Testing second-order perturbation theory for a quadratic-plus-quartic potential on the half-line

(a) A particle on the half-line x > 0, with ψ(0) = 0, has H = −d²/dx² + V with V = x⁴/3 + 5x²/3 (ħ²/2m = 1). E₀ is its lowest energy. Let C be the energy through second order in P = x⁴/3 + 2x²/3. First order is too high and the second-order term is negative, which suggests E₀ ≥ C. Prove or refute this.
(b) As in (a), with V = x⁴/3 + 14x²/3.

Bounds are rounded outwards (lower ones down, upper ones up), and in the proof C is rounded towards E₀. Gaps and percentages come from the rounded numbers as printed.

(a) Writing ψ = xf(x) makes f a radial function in 3 dimensions, with ∇²f = f″ + 2f′/x and weight x².

Without P the state is φ = e^(−x²/2), at energy 3. Averaging over the normalized φ², ⟨xⁿ⁺²⟩/⟨xⁿ⟩ = (n + 3)/2, so ⟨x²⟩ = 3/2, ⟨x⁴⟩ = 15/4, ⟨x⁶⟩ = 105/8 and ⟨x⁸⟩ = 945/16. Then the first order is ⟨x⁴/3 + 2x²/3⟩ = 5/4 + 1 = 9/4. The correction gφ solves −∇²g + 2xg′ = −x⁴/3 − 2x²/3 + 9/4, and matching powers gives g = −x⁴/24 − 3x²/8. The second order is
  ⟨g(P − 9/4)⟩ = ⟨−x⁸/72 − 11x⁶/72 − 5x⁴/32 + 27x²/32⟩ = −105/128 − 385/192 − 75/128 + 81/64 = −103/48
so C = 3 + 9/4 − 103/48 = 149/48 < 3.105.

For real W(x), integrating ‖f′ + Wf‖² by parts gives H = A†A + U, with A = d/dx + W and U = V + div W − W², where div W = W′ + 2W/x (it is enough to treat f that vanish near x = 0). As A†A ≥ 0, E₀ ≥ inf U, and a number lies under U if the difference can be written with no negative term. With W = ax, U = x⁴/3 + (5/3 − a²)x² + 3a, and inf U is largest near a = 1.52. For W = 3x/2,
  div W = 9/2 and W² = 9x²/4
  U = x⁴/3 − 7x²/12 + 9/2
  U − 21/5 = x⁴/3 − 7x²/12 + 3/10 = (1/3)(x² − 7/8)² + 43/960 ≥ 0
so E₀ ≥ 21/5 = 4.2. That exceeds C, so the claim is true here.

Upper bound. The mean energy of any trial state is at least E₀. The state f = e^(−ax²/2) has ⟨xⁿ⁺²⟩/⟨xⁿ⟩ = (n + 3)/(2a), and kinetic energy 3a/2. So ⟨H⟩ = 3a/2 + 5/(4a²) + 5/(2a), which has a minimum near a = 1.64, and a = 5/3 gives E₀ ≤ 5/2 + 9/20 + 3/2 = 89/20 = 4.45.

So 4.200 ≤ E₀ ≤ 4.450, a gap of 5.6% of the zero-point energy. Numerically (uncertified) E₀ ≈ 4.4416. On the same scale the lower bound misses it by 5.4%, and the upper by 0.19%. C ≈ 3.1042 lies below the numerical E₀ by 30% of that scale.

(b) Without P the state is φ = e^(−x²), at energy 6. Averaging over the normalized φ², ⟨xⁿ⁺²⟩/⟨xⁿ⟩ = (n + 3)/4, so ⟨x²⟩ = 3/4, ⟨x⁴⟩ = 15/16, ⟨x⁶⟩ = 105/64 and ⟨x⁸⟩ = 945/256. Then the first order is ⟨x⁴/3 + 2x²/3⟩ = 5/16 + 1/2 = 13/16. The correction gφ solves −∇²g + 4xg′ = −x⁴/3 − 2x²/3 + 13/16, and matching powers gives g = −x⁴/48 − 13x²/96. The second order is
  ⟨g(P − 13/16)⟩ = ⟨−x⁸/144 − 17x⁶/288 − 169x⁴/2304 + 169x²/1536⟩ = −105/4096 − 595/6144 − 845/12288 + 169/2048 = −167/1536
so C = 6 + 13/16 − 167/1536 = 10297/1536 < 6.7038.

Let E₁ be the next level. The harmonic potential V₀ = 25x²/4 has levels eₙ = (5/2)(4n + 3). Since
  V − V₀ + 2 = x⁴/3 − 19x²/12 + 2 = (1/3)(x² − 19/8)² + 23/192 ≥ 0
min–max gives E₁ ≥ 35/2 − 2 = 31/2. If E₁ ≥ ρ, then (H − E₀)(H − ρ) ≥ 0, so a state of mean energy η < ρ and variance σ² gives Temple's bounds η − σ²/(ρ − η) ≤ E₀ ≤ η.

For f = φ = e^(−7x²/6), (H − 7)f = (x⁴/3 − 7x²/9)φ. Averaging over the normalized φ², ⟨xⁿ⁺²⟩/⟨xⁿ⟩ = 3(n + 3)/14, so ⟨x²⟩ = 9/14, ⟨x⁴⟩ = 135/196, ⟨x⁶⟩ = 405/392 and ⟨x⁸⟩ = 10935/5488. Then
  (f, (H − 7)f) = ⟨x⁴/3 − 7x²/9⟩ = 45/196 − 1/2 = −53/196
  ‖(H − 7)f‖² = ⟨x⁸/9 − 14x⁶/27 + 49x⁴/81⟩ = 1215/5488 − 15/28 + 5/12 = 1685/16464
so η = 7 − 53/196 = 1319/196 and σ² = 1685/16464 − (53/196)² = 421/14406. Thus E₀ ≥ 1319/196 − (421/14406)/(31/2 − 1319/196) > 6.7262. That exceeds C, so the claim is true here.

So 6.7262 ≤ E₀ ≤ 6.7296, a gap of 0.051% of the zero-point energy. Numerically (uncertified) E₀ ≈ 6.72803. On the same scale the lower bound misses it by 0.027%, and the upper by 0.023%. C ≈ 6.70378 lies below the numerical E₀ by 0.36% of that scale.